Weighted cluster bounds for the attractive Hubbard model on a chain with triangles and three sites per cell at n = 1

Spin-½ electrons move on an infinite one-dimensional lattice with sites A, B and C in each cell. Each cell's bonds, with the far end's cell offset in brackets, are of five types:
  α: A–B
  β: A–C
  γ: B–C
  δ: C–B(1)
  ζ: C–C(1)
Coordination numbers are 2 for A, 3 for B, and 5 for C.

  H = −Σ_bonds t T_ij + Σ_sites U d_i,

with T_ij = Σ_σ (c†_iσ c_jσ + h.c.), n_i = n_i↑ + n_i↓ and d_i = n_i↑ n_i↓. Here t = 1 and U = −3. There is n = 1 electron per site, and e is the ground-state energy per site. How well do clusters of 2 to 7 sites, and stars, bound e from below?

Bounds are rounded outwards (lower ones down, upper ones up), and levels are rounded down unless marked “about”. Unless stated otherwise, gaps and percentages come from the printed numbers.

Single bonds. Sharing each site's terms equally among its bonds writes H − μ Σ n_i, with μ = −1.5, as a sum of two-site operators h.
  α, 1 per cell (1 = A, 2 = B): h = −T_12 − 1.5 d_1 − d_2 + 0.75 n_1 + 0.5 n_2. With N = 0 to 4 electrons the lowest levels are 0, 0.625 − 0.125√65 ≥ −0.3828, 0.625 − 0.125√281 ≥ −1.4704, 0.625 − 0.125√65 ≥ −0.3828 and 0.
  β, 1 per cell (1 = A, 2 = C): h = −T_12 − 1.5 d_1 − 0.6 d_2 + 0.75 n_1 + 0.3 n_2. The levels are 0, −0.5, −1.5428, −0.5 and 0.
  γ, 1 per cell (1 = B, 2 = C): h = −T_12 − d_1 − 0.6 d_2 + 0.5 n_1 + 0.3 n_2. The levels are 0, 0.4 − 0.1√101 ≥ −0.6050, 0.4 − 0.4√26 ≥ −1.6397, 0.4 − 0.1√101 ≥ −0.6050 and 0.
  δ, 1 per cell (1 = C, 2 = B): h = −T_12 − 0.6 d_1 − d_2 + 0.3 n_1 + 0.5 n_2. The levels are 0, 0.4 − 0.1√101 ≥ −0.6050, 0.4 − 0.4√26 ≥ −1.6397, 0.4 − 0.1√101 ≥ −0.6050 and 0.
  ζ, 1 per cell (1 = C, 2 = C): h = −T_12 − 0.6(d_1 + d_2) + 0.3(n_1 + n_2). The levels are 0, −0.7, 0.3 − 0.1√409 ≥ −1.7224, −0.7 and 0.
A cell has ⟨Σ n_i⟩ = 3, so e ≥ [−1.4704 − 1.5428 − 1.6397 − 1.6397 − 1.7224 − 1.5 × 3]/3 ≥ −4.1717.

Stars. Give each site its own terms, with μ = −1.5, and half of each of its bonds. Its neighbours then enter through a single orbital 2, with hopping ½√(Σt²).
  A: Σt² = 2 × 1², so h = −√0.5 T_12 − 3 d_1 + 1.5 n_1, with lowest levels 0, 0.75 − 0.25√17 ≥ −0.2808, 0.75 − 0.25√41 ≥ −0.8508, 0.75 − 0.25√17 ≥ −0.2808 and 0 for N = 0 to 4.
  B: Σt² = 3 × 1², so h = −√0.75 T_12 − 3 d_1 + 1.5 n_1, with lowest levels 0, 0.75 − 0.25√21 ≥ −0.3957, 0.75 − 0.25√57 ≥ −1.1375, 0.75 − 0.25√21 ≥ −0.3957 and 0 for N = 0 to 4.
  C: Σt² = 5 × 1², so h = −√1.25 T_12 − 3 d_1 + 1.5 n_1, with lowest levels 0, 0.75 − 0.25√29 ≥ −0.5963, 0.75 − 0.25√89 ≥ −1.6085, 0.75 − 0.25√29 ≥ −0.5963 and 0 for N = 0 to 4.
So e ≥ [−0.8508 − 1.1375 − 1.6085 − 1.5 × 3]/3 ≥ −2.6990.

Upper bounds come from trial states. Uncorrelated sites, filled at random so as to minimize just the on-site terms, have energy −1.5. A BCS state (on-site pair amplitudes up to 0.36) gives e ≤ −2.3282. Matrix-product states of bond dimension 16, 40 and 100 give e ≤ −2.3596, −2.3766 and −2.3782. A gap is the distance from a lower bound to −2.3782, relative to the energy −1.5 + 2.3782 = 0.8782 gained over the uncorrelated sites.

Anderson's clusters. Averaging a ground state over the lattice's symmetries keeps its energy and gives equivalent terms equal means. So if a cluster operator h has the same total coefficient, for each type of term, as one cell of H − μ Σ n_i, then 3e − 3μ = ⟨h⟩, which is at least the lowest level λ of h over all sectors of particle number and Sᶻ. Each bound has its own best μ, and a cluster's means refer to a mixture of the lowest states of h with the right density. Several clusters (I, II, …) may share h, and then their λ add. In equal sharing, each of them counts once for every symmetric copy that it has per cell. The table gives the lower bound on e when each total is shared equally, and when the shares are optimized. Sites are named by position, so B1 is site B of cell 1.
row | sites | shape | bonds | largest sector | equal weights | optimized | gap | seconds
(a) | A0 B0 C0; C0 B1 C1 | triangle; triangle | 1α 1β 1γ; 1γ 1δ 1ζ | 9 | −2.9124 | −2.8547 | 54% | 0.2
(b) | C0 A1 B1 C1 | two triangles | 1α 1β 1γ 1δ 1ζ | 36 | −2.6813 | −2.6363 | 29% | 0.1
(c) | A0 C0 A1 B1 C1 | two triangles, one dangling site | 1α 2β 1γ 1δ 1ζ | 100 | −2.6953 | −2.6225 | 28% | 0.2
(d) | C0 A1 B1 C1 B2 | two triangles, one dangling site | 1α 1β 1γ 2δ 1ζ | 100 | −2.6992 | −2.5699 | 22% | 0.2
(e) | A0 B0 C0 A1 B1 C1 | three triangles | 2α 2β 2γ 1δ 1ζ | 400 | −2.6447 | −2.5349 | 18% | 0.8
(f) | C0 A1 B1 C1 B2 C2 | three triangles | 1α 1β 2γ 2δ 2ζ | 400 | −2.6811 | −2.4708 | 11% | 1
(g) | C0 A1 B1 C1 A2 B2 C2 | four triangles | 2α 2β 2γ 2δ 2ζ | 1225 | −2.5278 | −2.4350 | 6.5% | 3
With equal weights (c) and (d) each lose to some smaller cluster. Optimized, (f) with 6 sites beats every equal-weight row.

Number the sites as listed, from 1. Row (a) has bonds α 12, β 13, γ 23 in I and γ 23, δ 12, ζ 13 in II. Its optimized weights, at μ = −0.52, round to
  h on I = −T_12 − T_13 − 0.59 T_23 − 3 d_1 − 0.75 d_2 + 0.3 d_3 + 0.52 n_1 − 0.18 n_2 − 0.71 n_3.
  h on II = −0.41 T_23 − T_12 − T_13 − 2.25 d_2 − 3.57 d_1 + 0.27 d_3 + 0.7 n_2 + 1.52 n_1 − 0.29 n_3.
With 0, 1, 2, … electrons the lowest levels are about 0.00, −1.90, −4.237, −4.202, −4.237, −4.240, −4.19 on I; 0.00, −1.11, −2.765, −2.59, −2.769, −2.08, −1.69 on II. The proved minima give e ≥ [−4.2401 − 2.7691 − 0.52 × 3]/3 = −2.8564. A separate certificate, not shown, has less rounded coefficients, and its own minima over all particle numbers give −2.8547.

Row (e) has bonds α 12 45, β 13 46, γ 23 56, δ 35, ζ 36. Its optimized weights, at μ = −1.15, round to
  h = −0.02 T_12 − 0.98 T_45 − 0.22 T_13 − 0.78 T_46 − 0.43 T_23 − 0.57 T_56 − T_35 − T_36 + 0.02 d_1 − 3.02 d_4 + 0.03 d_2 − 3.03 d_5 − 2.36 d_3 − 0.64 d_6 − 0.03 n_1 + 1.18 n_4 − 0.02 n_2 + 1.17 n_5 + 1.25 n_3 − 0.1 n_6.
The levels are about 0.00, −1.51, −3.58, −3.76, −4.137, −4.150, −4.158, −4.154, −4.139, −3.96, −3.95, −2.66, −2.10. The proved minimum gives e ≥ [−4.1578 − 1.15 × 3]/3 ≥ −2.5360. A separate certificate with less rounded coefficients gives −2.5349.

Row (f) has bonds α 23, β 24, γ 34 56, δ 13 45, ζ 14 46. Its optimized weights, at μ = −1.24, round to
  h = −T_23 − T_24 − 1.05 T_34 + 0.05 T_56 − 0.58 T_13 − 0.42 T_45 − 0.6 T_14 − 0.4 T_46 − 3 d_2 − 3 d_3 + 0.19 d_1 − 3.19 d_4 + 1.24 n_2 + 1.19 n_3 + 0.05 n_5 − 0.01 n_1 + 1.21 n_4 + 0.04 n_6.
The levels are about 0.00, −1.30, −3.56, −3.59, −3.696, −3.701, −3.706, −3.702, −3.696, −3.06, −2.79, −2.08, −1.56. The proved minimum gives e ≥ [−3.7064 − 1.24 × 3]/3 ≥ −2.4755. A separate certificate with less rounded coefficients gives −2.4708.

Row (g) has bonds α 23 56, β 24 57, γ 34 67, δ 13 46, ζ 14 47. In its certificate, at μ = −1.12, h is the sum over rows of the coefficient times the average of the operators.
operators | equal share | mean at equal shares (uncertified) | optimized coefficient, rounded
T_ij on α bonds, total −1:
  T_23 | 1/2 | 0.83 | −0.38
  T_56 | 1/2 | 0.72 | −0.62
T_ij on β bonds, total −1:
  T_24 | 1/2 | 0.64 | −0.54
  T_57 | 1/2 | 0.78 | −0.46
T_ij on γ bonds, total −1:
  T_34 | 1/2 | 0.79 | −0.68
  T_67 | 1/2 | 1.27 | −0.32
T_ij on δ bonds, total −1:
  T_13 | 1/2 | 1.17 | −0.22
  T_46 | 1/2 | 0.80 | −0.78
T_ij on ζ bonds, total −1:
  T_14 | 1/2 | 0.84 | −0.42
  T_47 | 1/2 | 0.77 | −0.58
d_i on A, total −3:
  d_2 | 1/2 | 0.72 | −1.36
  d_5 | 1/2 | 0.47 | −1.64
d_i on B, total −3:
  d_3 | 1/2 | 0.18 | −1.4
  d_6 | 1/2 | 0.23 | −1.6
d_i on C, total −3:
  d_1 | 1/3 | 0.51 | 0.17
  d_4 | 1/3 | 0.17 | −3.23
  d_7 | 1/3 | 0.18 | 0.06
n_i on A, total 1.12:
  n_2 | 1/2 | 1.64 | 0.59
  n_5 | 1/2 | 1.12 | 0.53
n_i on B, total 1.12:
  n_3 | 1/2 | 0.67 | 0.57
  n_6 | 1/2 | 0.77 | 0.55
n_i on C, total 1.12:
  n_1 | 1/3 | 1.32 | −0.07
  n_4 | 1/3 | 0.71 | 1.45
  n_7 | 1/3 | 0.67 | −0.26
The levels are about 0.00, −1.12, −2.62, −3.12, −3.89, −3.89, −3.946, −3.946, −3.945, −3.88, −3.87, −3.67, −3.53, −2.63, −2.28. The proved minimum gives e ≥ [−3.9458 − 1.12 × 3]/3 ≥ −2.4353. A separate certificate with less rounded coefficients gives −2.4350. Equal weights let ⟨n_1⟩ exceed ⟨n_7⟩ by 0.65, and the optimum brings both to about 0.93.

Reweighting (g) gains 0.0928, or 62% of its gap at equal weights. By the unrounded bounds of separate runs, reweighting only d_i gives 39% of that gain, only n_i gives 37% and only T_ij gives 32%. Reweighting all but d_i gives 58%, all but n_i gives 63% and all but T_ij gives 48%.

The gap 0.0568 of (g) splits among the terms of H by the difference of their uncertified means:
term | coefficient per site | mean in the bound | in the best trial state | part of the gap
T_ij on α bonds | −1/3 | 0.9152 | 0.8814 | 0.0113
T_ij on β bonds | −1/3 | 0.5228 | 0.5836 | −0.0203
T_ij on γ bonds | −1/3 | 0.9200 | 0.8745 | 0.0152
T_ij on δ bonds | −1/3 | 0.7771 | 0.7897 | −0.0042
T_ij on ζ bonds | −1/3 | 0.8573 | 0.6848 | 0.0575
d_i on A | −1 | 0.6042 | 0.5676 | 0.0366
d_i on B | −1 | 0.2003 | 0.2747 | −0.0744
d_i on C | −1 | 0.2997 | 0.2646 | 0.0351

Result: −2.4350 ≤ e ≤ −2.3782, a gap of 6.5%. The lower bound comes from the separate certificate for row (g). The best mean-field energy found, −2.3282, is too high by 0.0500 to 0.1068.